Completing the square for H₅⁴⁺ as a piece of the body-centred cubic lattice

Nuclei 1–5, each of charge 1, are fixed at (0,1,1), (1,0,0), (2,1,1), (2,3,1) and (3,2,2), in units of 1.5/√3. An electron in ℝ³, at distances r₁, …, r₅ from them, has H = −½Δ − 1/r₁ − … − 1/r₅ in atomic units. We bound its ground energy E from below by an inequality that holds point by point.

Bounds are rounded outwards (lower ones down, upper ones up), and the proved floor on W also leaves a small margin. Gaps, and the percentages of them closed, come from the printed numbers.

For any real vector field F, ‖∇ψ + Fψ‖² ≥ 0 shows that E is at least the infimum of W = V + ½div F − ½|F|², V being H's potential. With unit vectors uᵢ pointing away from the nuclei, div uᵢ = 2/rᵢ. So F = u₁ + u₂ + u₃ + u₄ + u₅ cancels V exactly, but reaches |F| = 5 far away and proves only E ≥ −12.5.

The point group C₂ makes the sites within {1,4} and {2,5} equivalent. The distances are
site | to 1 | to 2 | to 3 | to 4 | to 5
1 | 0 | 1.5 | 1.73 | 2.45 | 2.87
2 | 1.5 | 0 | 1.5 | 2.87 | 3
3 | 1.73 | 1.5 | 0 | 1.73 | 1.5

Keep those cusps but let F = Σ fᵢuᵢ weaken with tᵢ = rᵢ/(rᵢ + 1.5). Then V + ½div F = Σ [(fᵢ − Zᵢ)/rᵢ + ½uᵢ·∇fᵢ], Zᵢ being the charges. Tuning the coefficients, and then searching among round ones nearby, gives
f₁ = 1 − 1.5t₁ − 1.5t₁² + 0.9t₁t₂ + 0.6t₁t₃ + 0.6t₁t₄,
f₂ = 1 − 2.3t₂ − 3.1t₂² + 0.7t₂t₁ + 0.7t₂t₃ + 0.2t₂t₄ + 1.1t₂t₅,
f₃ = 1 − 1.7t₃ + 0.2t₃² + 1.7t₃(t₁+t₄) + 1.4t₃(t₂+t₅),
and the others by symmetry. Far away every t is 1, so Σ fᵢ = 2×0.1 + 2×(−1.7) + 5.7 = 2.5 and W = −3.125. At some nearer points, in floating point, with W from the two rounded columns before it:
point | all tᵢ | all fᵢ | V + ½div F | ½F² | W
centroid | 0.49 0.51 0.25 0.49 0.51 | 0.35 −0.39 1.36 0.35 −0.39 | −2.786 | 0.282 | −3.068
midway 1–2 | 0.33 0.33 0.49 0.63 0.65 | 0.66 0.36 1.69 0.14 −1.04 | −2.633 | 0.287 | −2.920
midway 2–3 | 0.49 0.33 0.33 0.60 0.60 | 0.33 0.34 1.51 0.18 −0.83 | −2.647 | 0.167 | −2.814
midway 1–3 | 0.37 0.45 0.37 0.56 0.59 | 0.60 −0.09 1.51 0.22 −0.70 | −2.838 | 0.122 | −2.960
midway 1–4 | 0.45 0.56 0.45 0.45 0.56 | 0.49 −0.53 1.67 0.49 −0.53 | −2.525 | 0.507 | −3.032
At a nucleus W stays finite, but can depend on the direction of approach: −3.00 ± 0.14 at 1, −2.72 ± 0.13 at 2 and −2.92 ± 0.10 at 3. The lowest value that a search finds is −3.170, at the distances 1.6, 1.8, 0.73, 1.9, 1.5 from the nuclei. Points prove nothing between them, so interval arithmetic covers space, up to symmetry, with about 100000 boxes, and proves W ≥ −3.18 in all of them and beyond. Hence E ≥ −3.18.

W is concave in the coefficients, so tuning them is a convex problem. The proved floors below come from unrounded coefficients, tuned with a penalty on their size and a margin far away to spare boxes; the last column is the optimum without those, on sample points and uncertified. If ten million boxes give no proof, the penalty is raised, and the table counts only the last try. Gaps are measured from the top of −3.0192 ≤ E ≤ −3.0144, which 11 Sturmian shells give in 1.5 s.
terms in fᵢ | coefficients | E ≥ | gap/(−E) | boxes | time | optimum
tᵢ | 3 | −4.61 | 53% | 3000 | 0.2 s | −4.59
up to tᵢ² | 6 | −3.99 | 32% | 60000 | 0.3 s | −3.95
up to tᵢ⁴ | 12 | −3.41 | 13% | 200000 | 0.7 s | −3.39
up to tᵢ², tᵢtⱼ | 16 | −3.13 | 3.8% | 600000 | 2.3 s | −3.12
up to tᵢ³, tᵢtⱼ | 19 | −3.093 | 2.6% | 1000000 | 5.1 s | −3.088
up to tᵢ⁴, tᵢtⱼ, tᵢ²tⱼ, tᵢtⱼ² | 42 | −3.052 | 1.2% | 4000000 | 14 s | −3.047

From the optimum −3.95, two more powers of tᵢ close 60% of the gap, and the products tᵢtⱼ instead close 89%. Leaving out one product and its symmetric partners lowers the optimum −3.12 to −3.16 for t₁t₃ (1.73 apart) and −3.15 for t₂t₃ (1.5 apart), but widens the fourth row's optimal gap by under a fifth for t₁t₂ (1.5 apart), t₁t₄ (2.45 apart), t₁t₅ (2.87 apart) or t₂t₅ (3 apart).